Width of the second band of the optical superlattice 3 cos 6x + 8 cos 10x

An atom on the infinite line has H = −d²/dx² + V with V = 3 cos 6x + 8 cos 10x, of period π, in recoil units. Bound the width of band 2, counting the lowest as 1.

Bounds are rounded outwards (lower ones down, upper ones up). Percentages, and bounds on the width for this V, come from the printed numbers.

V is even, so by Floquet theory gap n lies between the levels aₙ and bₙ that grow out of cos nx and sin nx. Band 2 runs from max(a₁, b₁) to min(a₂, b₂), and bounding all four as below shows that these are a₁ and a₂. Adding the amplitudes gives V ≥ v = −11.

a₁ is the lowest level among cos x, cos 3x, cos 5x, …, where
V cos x = 1.5 cos 5x + 1.5 cos 7x + 4 cos 9x + 4 cos 11x
V cos 3x = 1.5 cos 3x + 4 cos 7x + 1.5 cos 9x + 4 cos 13x
V cos 5x = 1.5 cos x + 4 cos 5x + 1.5 cos 11x + 4 cos 15x
V cos 7x = 1.5 cos x + 4 cos 3x + 1.5 cos 13x + 4 cos 17x
V cos 9x = 4 cos x + 1.5 cos 3x + 1.5 cos 15x + 4 cos 19x
Twice the mean of f(H − E)g, for f and g up to cos 9x, is the matrix

  [1 − E, 0, 1.5, 1.5, 4]
  [0, 10.5 − E, 0, 4, 1.5]
  [1.5, 0, 29 − E, 0, 0]
  [1.5, 4, 0, 49 − E, 0]
  [4, 1.5, 0, 0, 81 − E]

At E = 0.68 its pivots in Gaussian elimination (exact in sign) are 0.320, 9.82, 21.3, 37.3 and −3.91. As one is negative, min–max gives a₁ < 0.68. On the omitted waves H − E ≥ q² + v − E, where q ≥ 11 is the wave number. So the Schur complement is at least the matrix minus Σ uuᵀ/(q² + v − E), with u each wave's column of couplings. For the lower bound take E = 0.53:

omitted | u | denominator
cos 11x | (4, 0, 1.5, 0, 0) | 121 − 11 − 0.53 = 109.47
cos 13x | (0, 4, 0, 1.5, 0) | 169 − 11 − 0.53 = 157.47
cos 15x | (0, 0, 4, 0, 1.5) | 225 − 11 − 0.53 = 213.47
cos 17x | (0, 0, 0, 4, 0) | 289 − 11 − 0.53 = 277.47
cos 19x | (0, 0, 0, 0, 4) | 361 − 11 − 0.53 = 349.47

The entries that change are
(1, 1): 0.47 − 16/109.47 ≈ 0.323841
(1, 3): 1.5 − 6/109.47 ≈ 1.445190
(2, 2): 9.97 − 16/157.47 ≈ 9.868393
(2, 4): 4 − 6/157.47 ≈ 3.961898
(3, 3): 28.47 − 2.25/109.47 − 16/213.47 ≈ 28.374494
(3, 5): 0 − 6/213.47 ≈ −0.028107
(4, 4): 48.47 − 2.25/157.47 − 16/277.47 ≈ 48.398048
(5, 5): 80.47 − 2.25/213.47 − 16/349.47 ≈ 80.413676

The pivots become 0.324, 9.87, 21.9, 37.8 and 0.212. As none is negative, a₁ ≥ 0.53.

a₂ is the second level among 1, cos 2x, cos 4x, …, where
V × 1 = 3 cos 6x + 8 cos 10x
V cos 2x = 1.5 cos 4x + 5.5 cos 8x + 4 cos 12x
V cos 4x = 1.5 cos 2x + 4 cos 6x + 1.5 cos 10x + 4 cos 14x
V cos 6x = 1.5 + 4 cos 4x + 1.5 cos 12x + 4 cos 16x
V cos 8x = 5.5 cos 2x + 1.5 cos 14x + 4 cos 18x
Up to cos 8x the matrix is

  [−2E, 0, 0, 3, 0]
  [0, 4 − E, 1.5, 0, 5.5]
  [0, 1.5, 16 − E, 4, 0]
  [3, 0, 4, 36 − E, 0]
  [0, 5.5, 0, 0, 64 − E]

At E = 3.32 its pivots are −6.64, 0.680, 9.37, 32.3 and −0.342. As two are negative, a₂ < 3.32. For the lower bound take E = 3.19:

omitted | u | denominator
cos 10x | (8, 0, 1.5, 0, 0) | 100 − 11 − 3.19 = 85.81
cos 12x | (0, 4, 0, 1.5, 0) | 144 − 11 − 3.19 = 129.81
cos 14x | (0, 0, 4, 0, 1.5) | 196 − 11 − 3.19 = 181.81
cos 16x | (0, 0, 0, 4, 0) | 256 − 11 − 3.19 = 241.81
cos 18x | (0, 0, 0, 0, 4) | 324 − 11 − 3.19 = 309.81

The entries that change are
(1, 1): −6.38 − 64/85.81 ≈ −7.125834
(1, 3): 0 − 12/85.81 ≈ −0.139844
(2, 2): 0.81 − 16/129.81 ≈ 0.686743
(2, 4): 0 − 6/129.81 ≈ −0.046221
(3, 3): 12.81 − 2.25/85.81 − 16/181.81 ≈ 12.695775
(3, 5): 0 − 6/181.81 ≈ −0.033001
(4, 4): 32.81 − 2.25/129.81 − 16/241.81 ≈ 32.726499
(5, 5): 60.81 − 2.25/181.81 − 16/309.81 ≈ 60.745980

The pivots become −7.13, 0.687, 9.42, 32.3 and 0.346. As only one is negative, a₂ ≥ 3.19.

So 2.51 ≤ a₂ − a₁ ≤ 2.79. With other numbers of waves in each sector:

waves | a₁ | a₂ | uncertainty/width | time
2 | [0.39, 1.01] | [2.4, 4.1] | 87% | 3 ms
3 | [0.48, 0.92] | [3.08, 3.82] | 44% | 2 ms
4 | [0.49, 0.88] | [3.08, 3.81] | 42% | 2 ms
5 | [0.53, 0.68] | [3.19, 3.32] | 11% | 2 ms
6 | [0.54317, 0.54382] | [3.19, 3.32] | 4.9% | 2 ms
7 | [0.54317, 0.54382] | [3.2021, 3.2049] | 0.13% | 2 ms
8 | [0.54319, 0.54347] | [3.20229, 3.20286] | 0.032% | 2 ms
9 | [0.54320, 0.54336] | [3.20229, 3.20285] | 0.027% | 2 ms
10 | [0.543205, 0.543244] | [3.202315, 3.202344] | 0.0026% | 2 ms
11 | [0.54320602, 0.54320611] | [3.202315, 3.202344] | 0.0011% | 2 ms
12 | [0.54320602, 0.54320611] | [3.20231608, 3.20231652] | 2.0×10⁻⁵% | 3 ms

The width therefore lies in [2.65910997, 2.65911050], about 89% of the free value 4 − 1.

A band's Wannier function is centred on x = 0 if its two edges have the same parity, and on π/2 otherwise (Kohn, Zak). Certified with up to 24 waves, and rounded outwards:

band | bottom | top | centre
1 | a₀ ≥ −0.4493 | b₁ ≤ 0.4979 | π/2
2 | a₁ ≥ 0.5432 | a₂ ≤ 3.2024 | 0
3 | b₂ ≥ 3.5902 | b₃ ≤ 6.9900 | 0
4 | a₃ ≥ 9.9705 | b₄ ≤ 15.3062 | π/2

Changing one amplitude:

amplitude of cos 10x | width of band 2
−8 | [2.66, 2.67]
0 | [2.91, 2.92]
4 | [2.79, 2.80]
8 | [2.65, 2.66]
16 | [2.33, 2.34]
24 | [1.96, 1.97]